Weighted clusters for the spin-1/2 XY model on the trillium lattice, Δ = 0

Spins 1/2 sit on the infinite trillium lattice (a chiral cubic net with three triangles at each site). Its 3D cell has four sites (A1 to A4), and A2(0,0,−1) is A2 shifted by (0,0,−1) cells. Each cell's twelve bonds are equivalent, with J = 1: A1–A2, A1–A2(0,0,−1), A1–A3, A1–A3(0,1,0), A1–A4, A1–A4(1,0,0), A2–A3, A2–A3(1,0,0), A2–A4(1,0,1), A2–A4(1,−1,1), A3–A4(0,−1,0), A3–A4(0,−1,1).
H = Σ J (SˣᵢSˣⱼ + SʸᵢSʸⱼ + Δ SᶻᵢSᶻⱼ) counts each bond once, with Δ = 0 and ħ = 1. Bound the ground-state energy per site, e.

Bounds are rounded outwards (lower ones down, upper ones up), and a tiny safety margin can shift even round values. Unless stated otherwise, gaps and percentages come from the printed numbers.

Let t be the mean of ⟨SˣSˣ + SʸSʸ⟩ over the bonds and z that of ⟨SᶻSᶻ⟩ over the bonds. Then e = 3t. One bond splits by its total Sᶻ, with levels −0.5, 0.5, 0. Term by term, e ≥ −3 × 0.5 = −1.5000.

Any state bounds e from above. These repeat a unit along the given cell vectors, perhaps with commuting or disjoint gates on top, so that interval arithmetic can evaluate them on the infinite lattice.
optimized unit | repeated by | e ≤
twelve unentangled spins | (1,0,0) (0,1,0) (0,0,3) | −0.375 + 10⁻⁶
twelve spins with 36 commuting gates exp(−iθSᶻSᶻ), one a bond, in local axes | (1,0,0) (0,1,0) (0,0,3) | −0.3918
one 12-site cluster | (1,0,0) (0,1,0) (0,0,3) | −0.3847
one 12-site cluster joined by three 4-site gates | (1,0,0) (0,1,0) (0,0,3) | −0.3930

For Anderson's cluster bound, spread one cell's total couplings, 12 for t and 0 for z, over the matching terms in a cluster, to make an operator W. Averaged over its symmetry copies, ⟨W⟩ = 4e in the ground state, so e ≥ λ/4 for its lowest eigenvalue λ. The weights can be tuned, and other terms added with weights that cancel over equivalent places, since neither changes that average. These are six of 50 clusters tried with tuned weights, each the best trade-off of bound and simplicity in its size range, except V, picked as a weaker contrast:
I, a triangle: A1, A2, A3
II, A1 with its six neighbours: A1, A2, A3, A4, A2(0,0,−1), A3(0,1,0), A4(1,0,0)
III, A1 with its six neighbours and one further site: A1, A2(0,0,−1), A4(1,0,0), A2, A3, A3(0,1,0), A4, A2(−1,0,−1)
IV, a triangle with eight of its twelve neighbours: A1, A2, A3, A1(0,−1,0), A3(0,1,0), A4, A4(0,−1,0), A2(−1,0,0), A2(0,0,−1), A4(1,0,0), A4(0,−1,1)
V, a triangle with six of its twelve neighbours and three further sites: A1, A2, A3, A4, A4(1,0,0), A4(0,−1,0), A4(1,0,1), A4(0,−1,1), A4(1,−1,1), A1(0,−1,1), A2(−1,0,−1), A3(1,1,0)
VI, a pentagon with nine of its 15 neighbours: A1, A3, A2(−1,0,0), A1(−1,0,0), A4, A4(0,−1,1), A3(0,1,0), A2(−1,0,−1), A4(0,−1,0), A4(0,0,1), A2, A3(−1,0,0), A1(0,−1,0), A1(−1,0,1)

The table has certified lower bounds on e, with the number of free weights in brackets. The gap is from a row's best bound to the best trial state's energy, relative to that energy's magnitude, 0.3930.
cluster | sites | bonds | equal weights | tuned weights | added pair terms | added four-site terms | gap | seconds
I | 3 | 3 | −0.5001 | none free | none free | not run | 27% | <0.1
II | 7 | 9 | −0.5001 | −0.4564 (2) | none free | none free | 16% | 0.1
III | 8 | 10 | −0.6001 | −0.4564 (18) | −0.4562 (44) | not run | 16% | 0.4
IV | 11 | 15 | −0.5001 | −0.4485 (14) | −0.4465 (40) | not run | 14% | 1
V | 12 | 15 | −0.7420 | −0.5001 (4) | −0.4998 (10) | not run | 27% | 2
VI | 14 | 23 | −0.5190 | −0.4465 (22) | −0.4430 (78) | not run | 13% | 31
On VI, tuned weights close 58% of the gap from −0.5190 and added pair terms 2.8%. The 11 sites of IV beat the 12 of V by 0.0533.

Number the sites of IV from 1 to 11. Each row's terms share its weight evenly.
for | terms | equal weight | mean in a ground state of that W | tuned weight
t | 1–2, 2–3 | 1.6 | −0.222 | 2.46
t | 1–3 | 0.8 | −0.056 | 1.42
t | 1–5, 3–4 | 1.6 | −0.056 | 1.467
t | 1–6, 3–7 | 1.6 | −0.056 | 1.467
t | 1–9, 3–8 | 1.6 | −0.056 | 1.468
t | 1–10, 3–11 | 1.6 | −0.056 | 1.468
t | 4–7, 5–6 | 1.6 | −0.389 | 1.124
t | 8–11, 9–10 | 1.6 | −0.389 | 1.126
z | 1–2, 2–3 | 0 | −0.111 | −0.101
z | 1–3 | 0 | −0.028 | 0.249
z | 1–5, 3–4 | 0 | −0.028 | 0.092
z | 1–6, 3–7 | 0 | −0.028 | 0.092
z | 1–9, 3–8 | 0 | −0.028 | 0.091
z | 1–10, 3–11 | 0 | −0.028 | 0.092
z | 4–7, 5–6 | 0 | −0.194 | −0.256
z | 8–11, 9–10 | 0 | −0.194 | −0.259
Equal weights let t be −0.389 on 8–11 but −0.056 on the equivalent 1–10. Tuning gives these two terms the weights 0.56 and 0.73, and both means become −0.149 in a mixture of the tuned W's lowest states. For total Sᶻ = 1/2, 3/2, 5/2, 7/2, 9/2, W's lowest levels are −1.7940, −1.7871, −1.7619, −1.7221, −1.2445, and no other sector goes below the least of them. With these rounded weights, interval Cholesky factorization proves W ≥ −1.7940, so e ≥ −0.4485.

That optimum still tells apart operators that the lattice makes equivalent. Added terms equalize the sets (a), (b) and (c) in turn, each the best of up to four tried, using 16 of the 26 further free weights.
set | added terms | mean just before its turn | weight
(a) | Sᶻ₁Sᶻ₇, Sᶻ₃Sᶻ₆ | 0.019 | 0.06
(a) | Sᶻ₁Sᶻ₈, Sᶻ₃Sᶻ₉ | 0.019 | 0.075
(a) | Sᶻ₂Sᶻ₅, Sᶻ₂Sᶻ₄ | −0.015 | −0.031
(a) | Sᶻ₂Sᶻ₁₀, Sᶻ₂Sᶻ₁₁ | −0.015 | 0.002
(a) | Sᶻ₄Sᶻ₉, Sᶻ₅Sᶻ₈ | −0.036 | −0.02
(a) | Sᶻ₄Sᶻ₁₁, Sᶻ₅Sᶻ₁₀ | 0.001 | −0.013
(a) | Sᶻ₆Sᶻ₈, Sᶻ₇Sᶻ₉ | −0.036 | −0.017
(a) | Sᶻ₇Sᶻ₈, Sᶻ₆Sᶻ₉ | 0.001 | −0.056
(b) | SˣSˣ + SʸSʸ on 1–7, 3–6 | 0.034 | 0.047
(b) | SˣSˣ + SʸSʸ on 1–8, 3–9 | 0.047 | 0.025
(b) | SˣSˣ + SʸSʸ on 2–4, 2–5 | −0.004 | −0.021
(b) | SˣSˣ + SʸSʸ on 2–10, 2–11 | 0.026 | −0.017
(b) | SˣSˣ + SʸSʸ on 4–9, 5–8 | −0.037 | −0.024
(b) | SˣSˣ + SʸSʸ on 4–11, 5–10 | 0.028 | −0.002
(b) | SˣSˣ + SʸSʸ on 6–8, 7–9 | 0.005 | −0.016
(b) | SˣSˣ + SʸSʸ on 6–9, 7–8 | 0.019 | 0.008
(c) | Sᶻ₁Sᶻ₁₁, Sᶻ₃Sᶻ₁₀ | 0.014 | 0.077
(c) | Sᶻ₂Sᶻ₆, Sᶻ₂Sᶻ₇ | −0.013 | −0.015
(c) | Sᶻ₄Sᶻ₈, Sᶻ₅Sᶻ₉ | −0.021 | −0.062
The 16 earlier weights are now 2.447, 1.451, 1.469, 1.469, 1.496, 1.437, 1.121, 1.11, −0.107, 0.308, 0.049, 0.077, 0.036, 0.16, −0.276, −0.247. With this rounding, W ≥ −1.7885, so e ≥ −0.4472, a gain of 0.0013. With unrounded weights, the three steps bring 43.5%, 33.4% and 23.1% of the gain. The table's −0.4465 comes from a separate certificate, with all 40 free weights tuned to seven decimals.

The best lower bound is the table's entry for VI with added pair terms, whose certificate isn't printed. So −0.4430 ≤ e ≤ −0.3930, which is 0.0180 to 0.0680 below the unentangled state's −0.375. Diagonalizing 16 sites with periods (1,0,1) (1,0,−1) (0,2,0) gives an uncertified −0.4125.
uncertified mean | optimum of cluster VI | best trial state | difference × coefficient in e
t | −0.1476 | −0.1310 | 0.0498
z | −0.0549 | −0.0220 | 0.0000
The last column adds up to 0.0498, which differs from cluster VI's gap of 0.0500 owing to rounding.

Retuning cluster IV, without added terms, at other values of Δ gives these bounds, beside its uncertified means:
Δ | e ≥ | t | z
−0.6 | −0.4501 | 0.00 | 0.25
−0.4 | −0.3875 | −0.15 | −0.04
−0.2 | −0.4163 | −0.15 | −0.05
0.2 | −0.4832 | −0.15 | −0.06
0.4 | −0.5203 | −0.15 | −0.06
0.8 | −0.6000 | −0.14 | −0.07
Used as a trial state at another Δ, the original ground state has energy e + (3z)(Δ), which can't be below that row's bound. Since e ≤ −0.3930, Δ = 0.8 gives z ≥ (−0.6000 + 0.3930)/2.4 ≥ −0.087 and Δ = −0.4 gives z ≤ (−0.3875 + 0.3930)/(−1.2) ≤ −0.004.